Ten pairs in 30 evenly spaced levels, with repulsive pairing

A grain has 30 twofold levels at ε₁, …, ε₃₀ = 0, 1, …, 29. With b_i† creating a pair in level i and n_i = b_i†b_i = 0 or 1, H = Σ 2ε_i n_i − Σ G_ij b_i†b_j, where G_ij = −0.5 for all i and j. Bound the lowest energy E of 20 electrons that are all paired (3.0×10⁷ states).

After allowing for any numerical error, bounds are rounded outwards (lower ones down, upper ones up). Gaps come from the printed numbers.

The best single filling of ten levels gives E ≤ 90 + 5 = 95. Second-order perturbation theory lowers that by 0.5²/2 + 0.5²/4 + 0.5²/4 + 0.5²/6 + … (200 terms) ≈ 2.326, to 92.674, which the bounds below show to be under E. ⟨H⟩ is linear in the positive matrix P_ij = ⟨b_i†b_j⟩ of trace 10, and a single pair's energies are ≥ 0.24, 2.27, 4.29, 6.30, …, so E ≥ 10·0.24 = 2.40. Yang's cap of 10·21/30 = 7 on P's eigenvalues gives E ≥ 7·0.24 + 3·2.27 ≥ 8.49.

Projected BCS gives E ≤ 93.678, a gain of 1.322 on the single filling, and gaps are shares of that. Minimizing ⟨H⟩ under more and more conditions that every state obeys (⪰ 0 marks a Gram matrix) gives lower bounds:
(1) P ⪰ 0, ⟨n_i⟩ ≤ 1 and Σ⟨n_i⟩ = 10 (465 moments, 0.2 s): E ≥ 89.999, gap 278%. This optimum has |P(1,2)| = 0.19, above √((1 − ⟨n₁⟩)(1 − ⟨n₂⟩)) = √((1 − 1.00)(1 − 1.00)), which (2) forbids.
(2) Holes, ⟨b_i b_j†⟩ ⪰ 0 (465 moments, 0.2 s): E ≥ 93.613, gap 4.9%.
(3) Positive density matrices for all 435 sets of two levels (900 moments, 2 s): E ≥ 93.613, no gain to these digits.
(4) ⟨n_i n_j⟩ ⪰ 0 and Σ_j ⟨n_i n_j⟩ = 10⟨n_i⟩ (900 moments, 2 s): E ≥ 93.613, no gain to these digits. This optimum violates (5), with the eigenvalue −0.0049 at k = 11.
(5) The 60 matrices ⟨m b_i†b_j + (1 − m) b_j b_i†⟩ ⪰ 0, with m = n_k or 1 − n_k and i, j ≠ k (900 moments, 6 s): E ≥ 93.613, no gain to these digits.
At (5), dropping (2) gives 93.594, (3) gives 93.613 and (4) gives 93.613.

Some of the moments at some of these optima (uncertified), beside the trial states':
optimum | (1) | (2) | (4) | projected BCS
⟨n₁⟩ | 1.00 | 1.00 | 1.00 | 1.00
⟨n₇⟩ | 1.00 | 0.99 | 0.99 | 1.00
⟨n₈⟩ | 1.00 | 0.99 | 0.99 | 0.99
⟨n₉⟩ | 1.00 | 0.99 | 0.99 | 0.99
⟨n₁₀⟩ | 1.00 | 0.98 | 0.98 | 0.99
⟨n₁₁⟩ | 0.00 | 0.02 | 0.02 | 0.01
⟨n₁₂⟩ | 0.00 | 0.01 | 0.01 | 0.01
⟨n₁₃⟩ | 0.00 | 0.01 | 0.01 | 0.005
⟨n₁₄⟩ | 0.00 | 0.004 | 0.004 | 0.004
⟨n₃₀⟩ | 0.00 | 0.0005 | 0.0005 | 0.0005
P(10,1) | −0.11 | 0.01 | 0.01 | 0.004
P(10,9) | −0.09 | 0.01 | 0.01 | 0.01
P(10,11) | 0.00 | −0.12 | −0.12 | −0.04
P(10,12) | 0.00 | −0.06 | −0.06 | −0.03
P(10,30) | 0.00 | −0.01 | −0.01 | −0.01
P's top eigenvalue | 1.19 | 1.10 | 1.10 | 1.08

So E is 93.613 to 93.678, with the lower bound from step (2), whose own certificate isn't printed. Other sectors are bounded by separate runs of step (5) and of the trial states. With levels 10 and 11 blocked by single electrons (energy 9 + 10) and nine pairs in the rest, the total is 94.406 to 94.433. Breaking that pair changes the energy by 0.728 to 0.820, against 1 without interaction. With levels 9 and 11 blocked by single electrons (energy 8 + 10) and nine pairs in the rest, the total is 95.387 to 95.420. Breaking that pair changes the energy by 1.709 to 1.807, against 2 without interaction.